Laser alignment of dibromogermane at 5 GW/cm²

Treat dibromogermane (SMILES [Br][GeH2][Br]) as a rigid rotor with polarizabilities 14.24, 10.67 and 9.28 Å³ along its principal axes of inertia a, b and c (B3LYP/def2-SVPD), in a linearly polarized, nonresonant laser. With no angular momentum about the polarization, a state is a function of the polarization's direction n = (x, y, z) in that frame. In GHz, with L = −i n×∇ on the unit sphere, rounded rotational constants, a coupling of 0.3163 per Å³·GW/cm² and an isotropic shift dropped,

H = 5.13 L_x² + 0.879 L_y² + 0.758 L_z² − 7.84x² − 2.2y².

Ignoring nuclear spin, bound the ground level E, the distance δ to the lowest level that is odd under n → −n, and the alignment ⟨x²⟩. All claims are about this model, not about experiment.

Bounds, including derived ones, are rounded outwards (lower ones down, upper ones up). Percentages come from the printed numbers.

Write X = x², Y = y² and Z = z², so that X + Y + Z = 1. Since ‖(iL_x − w·yz)ψ‖² ≥ 0, L_x² ≥ w(Z − Y) − w²YZ for any real w, and cyclically for the other axes. The choices w = (−0.115, 2.25, −2.135) give

5.13 L_x² ≥ −0.58995(Z − Y) − 0.06784425YZ,
0.879 L_y² ≥ 1.97775(X − Z) − 4.4499375ZX,
0.758 L_z² ≥ −1.61833(Y − X) − 3.45513455XY,

so H ≥ U ≈ −4.2439X − 3.2284Y − 2.5677Z − 0.0678YZ − 4.4499ZX − 3.4551XY. A quadratic on a triangle is lowest at a corner, or at a stationary point of an edge or of the inside. The corners give −4.2439, −3.2284 and −2.5677, and the stationary points −4.6761 at (0.688, 0, 0.312) and −4.6746 at (0.647, 0.353, 0). Hence E ≥ −4.677, where the potential alone gives −7.84.

The table shows what each square is worth, with the other w's optimized again. If the w's add to zero, U is the local energy of the exponential of a quadratic form, as in Barta's method. Slack is the distance to the best upper bound below, −4.27481931, relative to the zero-point energy 3.57.

choice | bound | slack
all three free | −4.677 | 11%
sum zero: (−0.115, 2.25, −2.135) | −4.677 | 11%
without 5.13 L_x² | −4.695 | 12%
without 0.879 L_y² | −5.49 | 34%
without 0.758 L_z² | −5.36 | 30%

Here the third free parameter gains almost nothing over Barta's form.

From above, |x|² has ⟨x²⟩ = 5/7 and energy 1.637·4/3 − 7.84·5/7 − 2.2/7, so E ≤ −3.731, too high by 15% of the zero-point energy. To converge, keep the spherical harmonics of one parity up to degree J (Ritz's upper bound), and among the rest replace the potential by −7.84. That lowers H and leaves only degree J + 2 coupled, while higher degrees lie above 0.758(J + 4)(J + 5) − 7.84.

J (even, odd) | E | odd level | δ | time
0, 1 | [−5.2, −3.3] | [−4.03, −3.50] | [−0.8, 1.7] | 10 ms
2, 3 | [−4.284, −4.243] | [−3.8551, −3.8498] | [0.387, 0.435] | 10 ms
4, 5 | [−4.27484, −4.27464] | [−3.854369, −3.854354] | [0.42027, 0.42049] | 10 ms
6, 7 | [−4.27481959, −4.27481931] | [−3.854367089, −3.854367076] | [0.420452, 0.420453] | 20 ms

This passes the three squares at J = 2. Without the laser δ would be 1.637, so it is now 0.26 of that. E is concave in the coefficient 7.84 of −x², with slope −⟨x²⟩. It is at least −4.22681 at 7.76 and −4.32305 at 7.92, and at most −4.27481 midway. So (−4.22681 + 4.27481)/0.08 ≤ ⟨x²⟩ ≤ (−4.27481 + 4.32305)/0.08, and the a axis of dibromogermane has 0.6000 ≤ ⟨x²⟩ ≤ 0.6030. The last Ritz state has means (0.602, 0.203, 0.195) for (X, Y, Z), uncertified.

Gaps and ratios use the printed bounds unless stated. Intermediate decimals and uncertified values are each rounded from full precision.